Entropy of a five-colour vertex model on the square lattice

Each edge of the infinite square lattice has one of the colours a, b, c, d, e. Counting the distinct colours on its four edges, a vertex has Boltzmann weight 1 with three colours; and is otherwise forbidden. Bound κ = lim Z^(1/N), where Z sums these weights on a rectangle of N vertices, with the outgoing edges free. The entropy per vertex is ln κ.

Bounds are rounded outwards (lower ones down, upper ones up). Gaps and percentages come from the printed numbers.

Let λₙ and μₙ be the growth factors of Z per row on an open strip and on a cylinder, with rows of n vertices. Building Z column by column instead uses a matrix S that is symmetric, because the weights are mirror symmetric. Rayleigh's principle for S, with half of a strip as trial vector, gives κ^(n−m) ≥ λₙ/λₘ for even m < n, and tr Sⁿ gives κⁿ ≤ μₙ for even n (Calkin–Wilf).

Each growth factor is the top eigenvalue of a transfer matrix T, in which a row stands for the n edges that lead to the next. Rows equivalent under spatial symmetry or any permutation of the states form one class. Entry (i, j) sums the weights of all rows of class j that can follow one of class i. Rows that are forbidden, or that nothing can follow, are left out.

With no vertices a row is one free edge, so λ₀ = 5.
Strip of 1, on a alone: λ₁ = 72.
Strip of 2, on aa, ab: T = [216 828; 207 828], so λ₂ = 522 + 18√818 ≈ 1036.8.
Cylinder of 2, joined both ways round, on aa, ab: T = [72 144; 36 171], so μ₂ = (243 + 9√377)/2 ≈ 208.87.
Strip of 3, on aaa, aab, aba, abc: T = [648 4968 2376 7128; 621 4860 2376 7155; 594 4752 2403 7128; 594 4770 2376 7137] maps (2, 2, 2, 2) to (30240, 30024, 29754, 29754), so 29754/2 ≤ λ₃ ≤ 30240/2. Numerically, λ₃ ≈ 14930.
Cylinder of 3, on aaa, aab, abc: T = [108 1512 1404; 126 1431 1440; 117 1440 1413] maps (2, 2, 2) to (6048, 5994, 5940), so 5940/2 ≤ μ₃ ≤ 6048/2. Numerically, μ₃ ≈ 2985.2.
Cylinder of 4, on aaaa, aaab, aabb, aabc, abab, abac, abcd: T = [480 5712 3240 16896 1392 8040 8304; 357 5736 2790 16782 1362 8187 8202; 405 5580 3036 16572 1350 8298 8256; 352 5594 2762 16647 1361 8170 8206; 348 5448 2700 16332 1407 8268 8184; 335 5458 2766 16340 1378 8252 8158; 346 5468 2752 16412 1364 8158 8187] maps (2, 2, 2, 2, 2, 2, 2) to (88128, 86832, 86994, 86184, 85374, 85374, 85374), so 85374/2 ≤ μ₄ ≤ 88128/2. Numerically, μ₄ ≈ 43001.

Each eigenvalue lies between a Rayleigh quotient and the largest ratio (Tv)ᵢ/vᵢ of a positive vector (Collatz–Wielandt), and what follows uses those enclosures unrounded, or the exact values. The table takes the best m, and gives the least gap so far in ln κ over the entropy, Δ ≈ 2.67 per vertex. The times at n = 3 and 5 include finding μₙ.
n | m | κ ≥ | κ ≤ | gap/Δ | time
1 | 0 | 14.4000 | – | – | <0.01 s
2 | 0 | 14.4000 | 14.4525 | 0.14% | <0.01 s
3 | 2 | 14.4001 | – | 0.14% | 0.01 s
4 | 2 | 14.400175 | 14.400222 | 0.00012% | 0.06 s
5 | 4 | 14.400175 | – | 0.00012% | 0.3 s
6 | 4 | 14.400175908 | 14.400175964 | 1.5×10⁻⁷% | 2 s

Parity matters here: μ₃^(1/3) = 14.3987 is below κ.

Altogether 2.6672404223 ≤ ln κ ≤ 2.6672404263. Averaging each vertex weight independently, like Pauling, gives κ ≈ 25 × 360/625 = 14.400, whose logarithm lies 0.00046% of Δ below the lower bound.